Ground-state positivity for the cluster model in a field on a single bond

Each site has a spin ½ with Pauli matrices X, Y, Z, and a string is a product of these. Without a trial state, bound ⟨O⟩ from below in every ground state, for
  (a) H = −2X₁Z₂ − 2Z₁X₂ − 3Y₁ − 3Y₂
    O = X₁Z₂
  (b) H = −2X₁Z₂ − 2Z₁X₂ − Y₁ − Y₂
    O = Y₁
  (c) H = −X₁Z₂ − 2Z₁X₂ − Y₁ − Y₂
    O = Z₁X₂
  (d) H = −3X₁Z₂ − 3Z₁X₂ − Y₁ − Y₂
    O = Y₁

Lower bounds are rounded down. Percentages come from the rounded numbers as printed.

(a) No operator A can lower a ground state's energy E₀, so ⟨A†[H, A]⟩ = ⟨A†(H − E₀)A⟩ ≥ 0. Write Re for the Hermitian part. A commutator with H has mean 0 in any eigenstate. Take
  A₁ = 6Z₁ − 7iY₁Z₂ + 3X₂ + 5iX₁ − Z₁Y₂
    [H, A₁] = 24iY₁Z₂ − 58Z₁ − 6iX₁Y₂ + 22iZ₂ − 22Y₁X₂ − 36iX₁
    Re(A₁†[H, A₁]) = −696 + 656X₁Z₂ + 72Y₁Y₂ − 304Z₁X₂ + 280Y₁ + 248Y₂
  i[H, Z₁Z₂]/2 = −2Y₁ − 2Y₂ + 3X₁Z₂ + 3Z₁X₂, whose mean is 0
  i[H, X₁X₂]/2 = 2Y₂ + 2Y₁ − 3Z₁X₂ − 3X₁Z₂, whose mean is 0
Let W = Re(A₁†[H, A₁]) + 53(i[H, Z₁Z₂]/2) − 49(i[H, X₁X₂]/2), and compare it with O term by term:
operator | coefficient in W | in 962·O
X₁Z₂ | 656 + 53·3 − 49·(−3) = 962 | 962
Y₁Y₂ | 72 | 0
Z₁X₂ | −304 + 53·3 − 49·(−3) = 2 | 0
Y₁ | 280 + 53·(−2) − 49·2 = 76 | 0
Y₂ | 248 + 53·(−2) − 49·2 = 44 | 0
1 | −696 | 0
So 962·O = W + 696 − 72Y₁Y₂ − 2Z₁X₂ − 76Y₁ − 44Y₂. As ⟨W⟩ ≥ 0 and no string's mean exceeds 1 in size, ⟨O⟩ ≥ (696 − 72 − 2 − 76 − 44)/962 = 251/481 ≥ 0.5218.

Numerically (uncertified) the mean is 0.555, of which the bound proves 94%.

(b) Squares have nonnegative means in any state. Take
  A₁ = Z₂ + iY₁X₂
    [H, A₁] = −4X₁ + 4iZ₁Y₂ − 2Y₁Z₂ − 2iX₂
    Re(A₁†[H, A₁]) = −8X₁Z₂ + 8Z₁X₂ − 4Y₁ + 4Y₂
  A₂ = 11Z₁ + 5iX₁ − 10iY₁Z₂
    [H, A₂] = 44iY₁Z₂ − 50Z₁ − 22iX₁
    Re(A₂†[H, A₂]) = −1100 + 984X₁Z₂ + 492Y₁
  A₃ = 5 − 6X₁Z₂ − 3iX₁X₂
    A₃†A₃ = 70 − 60X₁Z₂ − 36Y₂
  i[H, Z₁Z₂]/2 = −2Y₁ − 2Y₂ + X₁Z₂ + Z₁X₂, whose mean is 0
  i[H, X₁X₂]/2 = 2Y₂ + 2Y₁ − Z₁X₂ − X₁Z₂, whose mean is 0
Let W = 21Re(A₁†[H, A₁]) + Re(A₂†[H, A₂]) + 11A₃†A₃ − 238(i[H, Z₁Z₂]/2) − 82(i[H, X₁X₂]/2):
operator | in W | in 720·O
Y₁ | 21·(−4) + 492 − 238·(−2) − 82·2 = 720 | 720
X₁Z₂ | 21·(−8) + 984 + 11·(−60) − 238 − 82·(−1) = 0 | 0
Z₁X₂ | 21·8 − 238 − 82·(−1) = 12 | 0
Y₂ | 21·4 + 11·(−36) − 238·(−2) − 82·2 = 0 | 0
1 | −1100 + 11·70 = −330 | 0
So 720·O = W + 330 − 12Z₁X₂. Thus ⟨O⟩ ≥ (330 − 12)/720 = 53/120 ≥ 0.4416.

Numerically the mean is 0.447, of which the bound proves 99%.

(c) Take
  A₁ = 5Z₂ − 6iZ₁Y₂ + 2X₁ − 3Y₁Z₂
    [H, A₁] = −2iY₁X₂ − 24Z₂ + 10iZ₁ + 20iZ₁Y₂ − 12X₁Y₂ − 10iX₂
    Re(A₁†[H, A₁]) = −240 − 30X₁Z₂ + 20Y₁Y₂ + 212Z₁X₂ + 164Y₁ − 40Y₂
  i[H, X₁X₂]/2 = Y₂ + 2Y₁ − Z₁X₂ − X₁Z₂, whose mean is 0
  i[H, Z₁Z₂]/2 = −Y₁ − 2Y₂ + X₁Z₂ + Z₁X₂, whose mean is 0
Let W = 3Re(A₁†[H, A₁]) − 368(i[H, X₁X₂]/2) − 244(i[H, Z₁Z₂]/2):
operator | in W | in 760·O
Z₁X₂ | 3·212 − 368·(−1) − 244 = 760 | 760
X₁Z₂ | 3·(−30) − 368·(−1) − 244 = 34 | 0
Y₁Y₂ | 3·20 = 60 | 0
Y₁ | 3·164 − 368·2 − 244·(−1) = 0 | 0
Y₂ | 3·(−40) − 368 − 244·(−2) = 0 | 0
1 | 3·(−240) = −720 | 0
So 760·O = W + 720 − 34X₁Z₂ − 60Y₁Y₂. Thus ⟨O⟩ ≥ (720 − 34 − 60)/760 = 313/380 ≥ 0.8236.

Numerically the mean is 0.832, of which the bound proves 99%.

(d) Take
  A₁ = 3X₁ − iZ₁ + 3iY₁X₂
    [H, A₁] = −18iY₁X₂ − 20X₁ + 6iZ₁
    Re(A₁†[H, A₁]) = −120 + 114Z₁X₂ + 38Y₁
  A₂ = Y₁Z₂ + iX₂
    [H, A₂] = −6iZ₁ + 6X₁Y₂ − 2Z₂ − 2iY₁X₂
    Re(A₂†[H, A₂]) = 12X₁Z₂ − 12Z₁X₂ − 4Y₁ + 4Y₂
  A₃ = 3 − 3Z₁X₂ + iZ₁Z₂
    A₃†A₃ = 19 − 18Z₁X₂ − 6Y₂
  i[H, Z₁Z₂]/2 = −3Y₁ − 3Y₂ + X₁Z₂ + Z₁X₂, whose mean is 0
  i[H, X₁X₂]/2 = 3Y₂ + 3Y₁ − Z₁X₂ − X₁Z₂, whose mean is 0
Let W = 6Re(A₁†[H, A₁]) + 6Re(A₂†[H, A₂]) + 30A₃†A₃ + 19(i[H, Z₁Z₂]/2) + 71(i[H, X₁X₂]/2):
operator | in W | in 360·O
Y₁ | 6·38 + 6·(−4) + 19·(−3) + 71·3 = 360 | 360
Z₁X₂ | 6·114 + 6·(−12) + 30·(−18) + 19 + 71·(−1) = 20 | 0
X₁Z₂ | 6·12 + 19 + 71·(−1) = 20 | 0
Y₂ | 6·4 + 30·(−6) + 19·(−3) + 71·3 = 0 | 0
1 | 6·(−120) + 30·19 = −150 | 0
So 360·O = W + 150 − 20Z₁X₂ − 20X₁Z₂. Thus ⟨O⟩ ≥ (150 − 20 − 20)/360 = 11/36 ≥ 0.3055.

Numerically the mean is 0.316, of which the bound proves 97%.